How a potential on C2 polarizes the rest of 1,4-azaborine

1,4-Azaborine, C₄H₆BN, is the planar ring NH–CH–CH–BH–CH–CH, numbered 1 to 6 in that order. The ring atoms lie on a circle in the yz plane, with z pointing from its centre to N1 and numbers increasing from +z towards +y, and outside bonds are radial. Its bonds, and their symmetric copies, are N1–C2 = 1.36, C2–C3 = 1.37, C3–B4 = 1.53, N–H = 1.01, C–H = 1.09 and B–H = 1.19 Å. Ĥ is the Coulomb Hamiltonian of 6 π electrons (36 more are frozen) in 6 orbitals: π₁² π₂² π₃² of Hartree–Fock (RHF) in cc-pVDZ, and the 3 virtual π combinations closest to the STO-3G space. Its rounded integrals define a finite-basis problem, not the continuum one. Energies are in Eh, with totals counted from E(RHF) = −234.116 Eh. The Fock levels are π₁ −0.572 (58% on N1), π₂ −0.350 (28% each on C2 and C6), π₃ −0.321 (27% each on C3 and C5), π₄ 0.222 (44% on B4), π₅ 0.265 (28% each on C3 and C5) and π₆ 0.465 (37% on B4). Percentages are uncertified weights of orbitals on atoms and, below, of vectors in excitations i → a of the RHF determinant (only the largest are listed).

ψ is the lowest of 95 ¹A₁ states (in C₂v), with energy E₀. Let O_b be the number of π electrons on atom b, in Löwdin-orthogonalized projections of the valence STO-3G functions. Adding −εO_a to Ĥ, where a is C2, changes ⟨O_b⟩ by εR_b to first order. Bound R_b, first when b is C5. Bounds are rounded outwards. Widths are taken from the printed bounds; other table entries, intermediate steps and diagnostics use unrounded values.

As an exception, the self-response's ratio to the uncoupled one comes from the printed numbers. Its range is rounded outwards.

R_b = 2⟨f|K⁻¹|g⟩, where K = Ĥ − E₀, and f and g are the parts of O_aψ and O_bψ orthogonal to ψ. An untimed diagonalization, then verified, supplies ψ and the gap in K ⪰ Δ for each symmetry in which f has a part:
symmetry | states | lowest state | Δ | f consists of | ‖f‖ | ‖g‖ | ⟨f, g⟩
¹A₁ | 94 | 73% π₃ → π₄ | 0.289 | 45% π₂ → π₅ and 32% π₁ → π₄ | 0.4286 | 0.4293 | −0.1225
¹B₂ | 80 | 50% π₂ → π₄ | 0.312 | 44% π₂ → π₄ and 28% π₁ → π₅ | 0.4399 | 0.4414 | 0.1154

For any x and y, with residuals r = f − Kx and s = g − Ky, J = ⟨f, y⟩ + ⟨x, s⟩ is off by ⟨r|K⁻¹|s⟩. As ‖2K⁻¹ − 1/Δ‖ ≤ 1/Δ, R_b lies in 2J + (⟨r, s⟩ ± ‖r‖‖s‖)/Δ, summed over symmetries (Barnsley–Robinson). With x = y = 0 this is (−0.1225 ± 0.4286×0.4293)/0.289 + (0.1154 ± 0.4399×0.4414)/0.312 ≈ [−1.32, 1.21]. Taking x = f/ω, with f's mean excitation energy ω = 0.518 and 0.498, and y likewise, gives −0.0605 + (−0.007384 ± 0.1040×0.09305)/0.289 + (0.009472 ± 0.1167×0.1138)/0.312 ≈ [−0.14, 0.03]. Later rows make J stationary in larger spaces: the span of O_cψ over all atoms c, or excitations of the determinant. Widths are relative to the uncertified R_b = −0.0418.
x and y | dimension | ms | 2J | centre shift | ± | R_b | relative width | R_a
x = y = 0 | 0 | 0.6 | 0 | −0.054 | 1.259 | [−1.32, 1.21] | 6050% | [0.00, 2.52]
x ∝ f, y ∝ g | 2 | 0.5 | −0.061 | 0.005 | 0.076 | [−0.14, 0.03] | 407% | [1.48, 1.65]
span of all O_cψ | 5 | 0.8 | −0.063 | 0.004 | 0.068 | [−0.13, 0.01] | 335% | [1.49, 1.64]
singles | 9 | 0.7 | −0.024 | −0.041 | 0.376 | [−0.45, 0.32] | 1840% | [1.35, 2.10]
up to doubles | 54 | 0.7 | −0.03 | −0.022 | 0.246 | [−0.30, 0.20] | 1200% | [1.46, 1.95]
up to triples | 119 | 0.6 | −0.0402 | −0.0042 | 0.016 | [−0.061, −0.028] | 79% | [1.575, 1.607]
up to quadruples | 164 | 0.7 | −0.04187 | 0.00013 | 0.00107 | [−0.0429, −0.0406] | 5.5% | [1.5809, 1.5827]
up to quintuples | 173 | 0.7 | −0.0418394 | −0.000001 | 0.000001 | [−0.041842, −0.041839] | 0.0072% | [1.581159, 1.581162]

2J is no bound off the diagonal: it is too high in the row 'singles' and too low in 'x ∝ f, y ∝ g'. The 5 vectors made from the correlated ψ give an interval 3.6 times narrower than the 54 excitations of the determinant.

For all atoms, beside the uncertified sum over uncoupled RHF orbitals:
b | bonds from C2 | ⟨f, g⟩ | uncoupled | x ∝ f, y ∝ g | span of all O_cψ | up to quintuples | first of all the trial spaces to fix the sign
C2 | 0 | 0.3772 | 1.448 | [1.48, 1.65] | [1.49, 1.64] | [1.581159, 1.581162] | x ∝ f, y ∝ g
N1 | 1 | −0.1153 | −0.229 | [−0.49, −0.36] | [−0.47, −0.36] | [−0.414157, −0.414126] | x ∝ f, y ∝ g
C3 | 1 | −0.2379 | −0.957 | [−1.06, −0.90] | [−1.04, −0.90] | [−0.987748, −0.987745] | x ∝ f, y ∝ g
B4 | 2 | −0.0070 | −0.115 | [−0.11, 0.03] | [−0.10, 0.02] | [−0.038574, −0.038543] | up to triples
C6 | 2 | −0.0099 | −0.061 | [−0.16, 0.01] | [−0.15, 0.00] | [−0.098876, −0.098872] | up to triples
C5 | 3 | −0.0072 | −0.085 | [−0.14, 0.03] | [−0.13, 0.01] | [−0.041842, −0.041839] | up to triples

Alternation of the sign with the number of bonds provably fails at B4 and C6. By the best bounds on R_a, the self-response is 1.09 to 1.10 times the uncoupled one.